OH⁸⁺ at a bond length of 1, lowest π state: a moment bootstrap for the energy, and which identities to add

An electron moves around two fixed nuclei on the z axis: A, of charge 8, at z = −0.5, and B, of charge 1, at z = 0.5. Its distances are a from A and b from B. E is the lowest level with angular momentum 1 about the z axis. In atomic units, without the constant Coulomb energy between A and B,
  H = −∇²/2 + V, with V = −8/a − 1/b.
A large variational calculation gives E ≈ −8.91820 (computed), and the continuum for this symmetry starts at 0. The task is to prove a lower bound without a basis set.

The configurations are |a − b| ≤ 1 ≤ a + b. Let c = (a² + b² − 1)/(2ab), the cosine of the angle between the directions to A and B. The lowest state is unique and has no nodes beyond those that its symmetry forces, so it is χ times a function of a and b, where χ = x + iy. As ∇²χ = 0, ∇²(χf) = χΔf, where Δf = ∇²f + 2∇χ·∇f/χ. Then
  |∇a|² = 1, |∇b|² = 1, ∇a·∇b = c, Δa = 4/a, Δb = 4/b.

Let ψ be the lowest state, ⟨X⟩ the mean of X with weight |ψ|², and g = ∇ ln(ψ/χ). For any function f, ⟨f(H − E)⟩ = 0, which after integrating by parts reads
  ⟨f|g|²/2 + f(V − E) − Δf/4⟩ = 0.
For any vector field Y, integrating by parts gives
  ⟨Y·g + div Y/2⟩ = 0,
where div includes the weight |χ|², so that div(h∇v) = ∇h·∇v + hΔv. Here Y and ∇f must stay bounded near the charges, have no jumps, and grow at most like a power, so that no boundary term is left. The bootstrap keeps a few of these identities, forgets that they come from a wave function, and allows any probability distribution of the configuration and of g that satisfies them. The bound is the lowest energy of any allowed distribution. An identity that this distribution already satisfies can't improve it alone. One that it violates may not either, if other distributions tie with it. To prove a bound, add the identities with multipliers, so that f and Y become sums. Completing the square in g gives
  ⟨f(V − E) − Δf/4 + div Y/2 − |Y|²/(2f)⟩ ≤ 0, provided that f ≥ 0.
So if the function in these brackets is nowhere negative with E₀ in place of E, then (E − E₀)⟨f⟩ ≥ 0, and E ≥ E₀. “Proved” means that this was verified rigorously for all configurations by Bernstein subdivision. Proved bounds are rounded down, and the gaps and their percentages come from the bounds and E as printed. Limits are for ε → 0⁺, and a vanishing probability can still add to a mean that is large there. The distributions are rounded, so they meet even the kept identities only to within about 3% of their terms.

Each round scans a list of 24 simple identities for single additions, taking each f with its matching Y. It also looks for groups, by adding all the identities up to some degree and, if they gain, dropping the least useful in turn. It sets aside additions that gain too little, are numerically doubtful, or would bring more than 6 new identities or 17 in all. Of the rest it keeps the one with the largest estimate of ln(old gap/new gap)/(n + 1), even if another has a better bound. Here n is the number of identities added, and the gap is to the computed E. Any other additions shown are picked afterwards, and only if their bounds are worse and don't nearly tie. The tests on the distributions also come afterwards, and play no part in the choice.

Start with (1), (2) and (3):
  (1) f = 1: ⟨|g|²⟩/2 − 8⟨1/a⟩ − ⟨1/b⟩ − E = 0.
  (2) Y = ∇a: ⟨∇a·g⟩ + 2⟨1/a⟩ = 0.
  (3) Y = ∇b: ⟨∇b·g⟩ + 2⟨1/b⟩ = 0.
With f = 1 and Y = 4∇a + 0.5∇b, E ≥ −10.13 is proved, which leaves a gap of 1.2 to the computed E.
The allowed distribution with the lowest energy is about this one (computed), which no wave function has:
  probability 1 at a = 1, b = 2 (on the axis, on the side of A), with g = −4∇a − 0.5∇b
  probability 1.8ε at a = 1 + ε, b = ε (at B), with g = −4∇a − 0.5∇b
  probability 1.3ε at a = ε, b = 1 + ε (at A), with g = −4∇a − 0.5∇b

Round 1. Some of the candidate identities, tested on this distribution with E = −10.13:
  (4) f = b: ⟨b|g|²⟩/2 − ⟨1/b⟩ − 1 − 8⟨b/a⟩ − E⟨b⟩ = 0.
    Here the left side is 20.3 − 2.3 − 1.0 − 26.4 + 20.3 ≈ 10.9.
  (5) Y = b∇a: ⟨b∇a·g⟩ + 2⟨b/a⟩ + ⟨c⟩/2 = 0.
    Here the left side is −9.00 + 6.60 + 0.50 ≈ −1.90.
  (6) f = ab: ⟨ab|g|²⟩/2 − ⟨a/b⟩ − ⟨b/a⟩ − ⟨a⟩ − 8⟨b⟩ − ⟨c⟩/2 − E⟨ab⟩ = 0.
    Here the left side is 20.3 − 2.3 − 3.3 − 1.0 − 16.0 − 0.5 + 20.3 ≈ 17.5.
  (7) Y = ab∇a: ⟨ab∇a·g⟩ + 5⟨b⟩/2 + ⟨ac⟩/2 = 0.
    Here the left side is −9.00 + 5.00 + 0.50 ≈ −3.50.
  (8) Y = ab∇b: ⟨ab∇b·g⟩ + 5⟨a⟩/2 + ⟨bc⟩/2 = 0.
    Here the left side is −9.00 + 2.50 + 1.00 ≈ −5.50.
  (9) Y = a∇a: ⟨a∇a·g⟩ + 5/2 = 0.
    Here the left side is −4.50 + 2.50 ≈ −2.00.
  (10) Y = b∇b: ⟨b∇b·g⟩ + 5/2 = 0.
    Here the left side is −9.00 + 2.50 ≈ −6.50.
  (11) f = a²: ⟨a²|g|²⟩/2 − 5/2 − ⟨a²/b⟩ − 8⟨a⟩ − E⟨a²⟩ = 0.
    Here the left side is 10.1 − 2.5 − 2.3 − 8.0 + 10.1 ≈ 7.4.
  (12) Y = a²∇a: ⟨a²∇a·g⟩ + 3⟨a⟩ = 0.
    Here the left side is −4.50 + 3.00 ≈ −1.50.
  (13) Y = a²∇b: ⟨a²∇b·g⟩ + 2⟨a²/b⟩ + ⟨ac⟩ = 0.
    Here the left side is −4.50 + 4.60 + 1.00 ≈ 1.10.
  (14) f = a: ⟨a|g|²⟩/2 − ⟨1/a⟩ − 8 − ⟨a/b⟩ − E⟨a⟩ = 0.
    Here the left side is 10.1 − 2.3 − 8.0 − 2.3 + 10.1 ≈ 7.6.
  (15) Y = a∇b: ⟨a∇b·g⟩ + 2⟨a/b⟩ + ⟨c⟩/2 = 0.
    Here the left side is −4.50 + 4.60 + 0.50 ≈ 0.60.
Adding identities to those kept so far would give (computed):
  (6), (7) and (8): no gain (meaning under about 1% of what is left to gain)
  (4), (5) and (10): E ≥ −9.26
  (4), (5) and (9): E ≥ −9.00
  (11), (12) and (13): E ≥ −9.14
  (9), (14) and (15): E ≥ −9.27
Keep (4), (5) and (9). Leaving one of them out would give, for example (computed):
  (4) and (5) alone: E ≥ −9.36
  (4) and (9) alone: no gain
With f = 1 + 3.7b and Y = (2.81 − 0.33a + 16b)∇a + 2.57∇b, E ≥ −9.002 is proved, which leaves a gap of 0.084.
The allowed distribution with the lowest energy is about this one (computed), which no wave function has:
  probability 0.555 at a = 0.35, b = 1.09 (on the side of A), with g = −4∇a − 0.51∇b
  probability 0.24 at a = 0.94, b = 1.94 (on the axis, on the side of A), with g = −4.1∇a − 0.31∇b
  probability 0.2 at a = 0.97, b = 0.34 (on the side of B), with g = −3.51∇a − 1.14∇b
  probability 0.005 at a = 0.775, b = 0.225 (between A and B, on the side of B), with g = −3.36∇a − 1.4∇b

Round 2. Some of the candidate identities, tested on this distribution with E = −9.002:
  (10) as above.
    Here the left side is −3.44 + 2.50 ≈ −0.94.
  (14) as above.
    Here the left side is 5.33 − 2.05 − 8.00 − 0.88 + 5.56 ≈ −0.04.
  (6) as above.
    Here the left side is 6.63 − 0.88 − 2.30 − 0.62 − 9.12 − 0.24 + 6.45 ≈ −0.08.
  (7) as above.
    Here the left side is −3.06 + 2.85 + 0.16 ≈ −0.05.
  (8) as above.
    Here the left side is −2.48 + 1.54 + 0.36 ≈ −0.58.
  (15) as above.
    Here the left side is −1.68 + 1.76 + 0.24 ≈ 0.32.
Adding identities to those kept so far would give (computed):
  (10) and (14): E ≥ −8.973
  (6), (7) and (8): E ≥ −8.982
  (15): E ≥ −8.996
Keep (10) and (14). Leaving one of them out would give, for example (computed):
  (10) alone: E ≥ −8.992
  (14) alone: E ≥ −8.996
With f = 1 − 0.4a + 0.679b and Y = (3.532 − 1.72a + 3b)∇a + (0.66 − 0.1b)∇b, E ≥ −8.975 is proved, which leaves a gap of 0.057.
The allowed distribution with the lowest energy is about this one (computed), which no wave function has:
  probability 0.907 at a = 0.47, b = 1.11 (on the side of A), with g = −3.87∇a − 0.35∇b
  probability 0.093 at a = 1.17, b = 0.41 (on the side of B), with g = −3.39∇a − 0.76∇b
  probability 0.085ε at a = 1/ε, b = 1/ε + 1 (far away, on the axis, on the side of A), with g = −4.59∇a + 0.36∇b

Round 3. Some of the candidate identities, tested on this distribution with E = −8.975:
  (6) as above.
    Here the left side tends to +∞.
  (7) as above.
    Here the left side tends to −∞.
  (8) as above.
    Here the left side tends to −∞.
  (16) f = ab²: ⟨ab²|g|²⟩/2 − 5⟨a⟩/2 − ⟨b²/a⟩ − ⟨ab⟩ − 8⟨b²⟩ − ⟨bc⟩ − E⟨ab²⟩ = 0.
    Here the left side tends to +∞.
  (17) Y = ab²∇b: ⟨ab²∇b·g⟩ + 3⟨ab⟩ + ⟨b²c⟩/2 = 0.
    Here the left side tends to −∞.
  (15) as above.
    Here the left side is −1.51 + 1.30 + 0.22 ≈ 0.01.
  (18) Y = ab²∇a: ⟨ab²∇a·g⟩ + 5⟨b²⟩/2 + ⟨abc⟩ = 0.
    Here the left side tends to −∞.
Adding identities to those kept so far would give (computed):
  (6), (7) and (8): E ≥ −8.953
  (15): no gain
  (16), (17) and (18): E ≥ −8.950
Keep (16), (17) and (18). Leaving one of them out would give, for example (computed):
  (16) and (17) alone: E ≥ −8.952
  (16) and (18) alone: E ≥ −8.953
With f = 1 − 0.5a + 0.474b + 0.032ab² and Y = (3.4621 − 2.042a + 2.2b + 0.1ab²)∇a + (0.501 − 0.08b + 0.03ab²)∇b, E ≥ −8.952 is proved, which leaves a gap of 0.034.
The allowed distribution with the lowest energy is about this one (computed), which no wave function has:
  probability 0.887 at a = 0.597, b = 1.108 (on the side of A), with g = −3.8∇a − 0.35∇b
  probability 0.062 at a = 1.1, b = 2.1 (on the axis, on the side of A), with g = −3.95∇a − 0.3∇b
  probability 0.035 at a = 1, b = 0.2 (on the side of B), with g = −3.13∇a − 0.82∇b
  probability 0.016 at a = 0.04, b = 0.96 (between A and B, on the side of A), with g = −3.83∇a − 0.3∇b

Round 4. Some of the candidate identities, tested on this distribution with E = −8.952:
  (15) as above.
    Here the left side is −1.40 + 1.37 + 0.22 ≈ 0.19.
  (7) as above.
    Here the left side is −2.95 + 2.84 + 0.15 ≈ 0.04.
  (8) as above.
    Here the left side is −1.80 + 1.58 + 0.27 ≈ 0.05.
  (11) as above.
    Here the left side is 3.36 − 2.50 − 0.50 − 5.07 + 3.82 ≈ −0.89.
  (12) as above.
    Here the left side is −1.68 + 1.90 ≈ 0.22.
  (13) as above.
    Here the left side is −0.999 + 0.992 + 0.305 ≈ 0.298.
Adding identities to those kept so far would give (computed):
  (7), (8) and (15): E ≥ −8.929
  (15): E ≥ −8.946
  (11), (12) and (13): E ≥ −8.948
  (12): E ≥ −8.949
  (13): E ≥ −8.948
Keep (7), (8) and (15). Leaving one of them out would give, for example (computed):
  (8) and (15) alone: E ≥ −8.943
  (7) and (15) alone: E ≥ −8.943
With f = 1 − 0.12a + 0.0866b + 0.01ab² and Y = (3.7768 − 0.79a + 0.52b + 0.32ab − 0.05ab²)∇a + (0.1633 + 0.32a + 0.009b − 0.37ab + 0.09ab²)∇b, E ≥ −8.929 is proved, which leaves a gap of 0.011.
The allowed distribution with the lowest energy is about this one (computed), which no wave function has:
  probability 0.486 at a = 0.43, b = 0.94 (on the side of A), with g = −3.91∇a − 0.19∇b
  probability 0.31 at a = 0.91, b = 1.25 (on the side of A), with g = −3.95∇a − 0.17∇b
  probability 0.1 at a = 0.85, b = 1.85 (on the axis, on the side of A), with g = −4.07∇a − 0.12∇b
  probability 0.09 at a = 0.22, b = 1.22 (on the axis, on the side of A), with g = −3.98∇a − 0.16∇b
  probability 0.014 at a = 1.56, b = 0.56 (on the axis, on the side of B), with g = −3.57∇a − 0.45∇b
  probability 0.026ε at a = 1 + ε, b = ε (at B), with g = −3.39∇a − 0.55∇b

Round 5. Some of the candidate identities, tested on this distribution with E = −8.929:
  (19) Y = b³∇b: ⟨b³∇b·g⟩ + 7⟨b²⟩/2 = 0.
    Here the left side is −5.11 + 4.88 ≈ −0.23.
  (13) as above.
    Here the left side is −1.17 + 0.86 + 0.32 ≈ 0.01.
  (20) Y = b²∇b: ⟨b²∇b·g⟩ + 3⟨b⟩ = 0.
    Here the left side is −3.48 + 3.44 ≈ −0.04.
  (6) as above.
    Here the left side is 6.10 − 0.58 − 2.21 − 0.62 − 9.18 − 0.22 + 6.63 ≈ −0.08.
Adding identities to those kept so far would give (computed):
  (19): E ≥ −8.9228
  (13): no gain
  (20): E ≥ −8.9264
  (6): E ≥ −8.9270
Keep (19). With f = 1 − 0.06a + 0.0215b + 0.015ab² and Y = (3.79502 − 0.638a + 0.27b + 0.55ab − 0.15ab²)∇a + (0.11743 + 0.373a + 0.047b − 0.58ab + 0.243ab² − 0.03b³)∇b, E ≥ −8.9229 is proved, which leaves a gap of 0.0047.
The allowed distribution with the lowest energy is about this one (computed), which no wave function has:
  probability 0.514 at a = 0.73, b = 1.27 (on the side of A), with g = −4∇a − 0.14∇b
  probability 0.22 at a = 0.501, b = 0.756 (on the side of A), with g = −3.88∇a − 0.18∇b
  probability 0.2 at a = 0.243, b = 1.095 (on the side of A), with g = −3.99∇a − 0.13∇b
  probability 0.047 at a = 1, b = 2 (on the axis, on the side of A), with g = −4.02∇a − 0.15∇b
  probability 0.01 at a = 1.35, b = 0.35 (on the axis, on the side of B), with g = −3.51∇a − 0.43∇b
  probability 0.009 at a = 2.4, b = 1.4 (on the axis, on the side of B), with g = −3.96∇a − 0.2∇b
  probability 0.0024ε³ at a = 1/ε, b = 1/ε + 1 (far away, on the axis, on the side of A), with g = 10∇a − 14.2∇b

Round 6. Some of the candidate identities, tested on this distribution with E = −8.9229:
  (11) as above.
    Here the left side is 3.79 − 2.50 − 0.41 − 4.93 + 4.09 ≈ 0.04.
  (12) as above.
    Here the left side is −1.86 + 1.85 ≈ −0.01.
  (21) Y = a²b∇a: ⟨a²b∇a·g⟩ + 3⟨ab⟩ + ⟨a²c⟩/2 = 0.
    Here the left side is −2.36 + 2.23 + 0.14 ≈ 0.01.
  (22) Y = b²∇a: ⟨b²∇a·g⟩ + 2⟨b²/a⟩ + ⟨bc⟩ = 0.
    Here the left side is −5.70 + 5.14 + 0.58 ≈ 0.02.
Adding identities to those kept so far would give (computed):
  (11) and (12): E ≥ −8.9219
  (21): no gain
  (22): no gain
Keep (11) and (12). Leaving one of them out would give, for example (computed):
  (11) alone: E ≥ −8.9227
  (12) alone: E ≥ −8.9226
With f = 1 + 0.08a + 0.00895b − 0.117a² + 0.0274ab² and Y = (3.91082 − 0.142a + 0.18b − 0.5a² + 0.5ab − 0.08ab²)∇a + (0.09486 + 0.393a + 0.031b − 0.5ab + 0.222ab² − 0.027b³)∇b, E ≥ −8.9221 is proved, which leaves a gap of 0.0039.

With 17 identities, the gap is 0.32% of the first one, and 0.044% of the binding energy.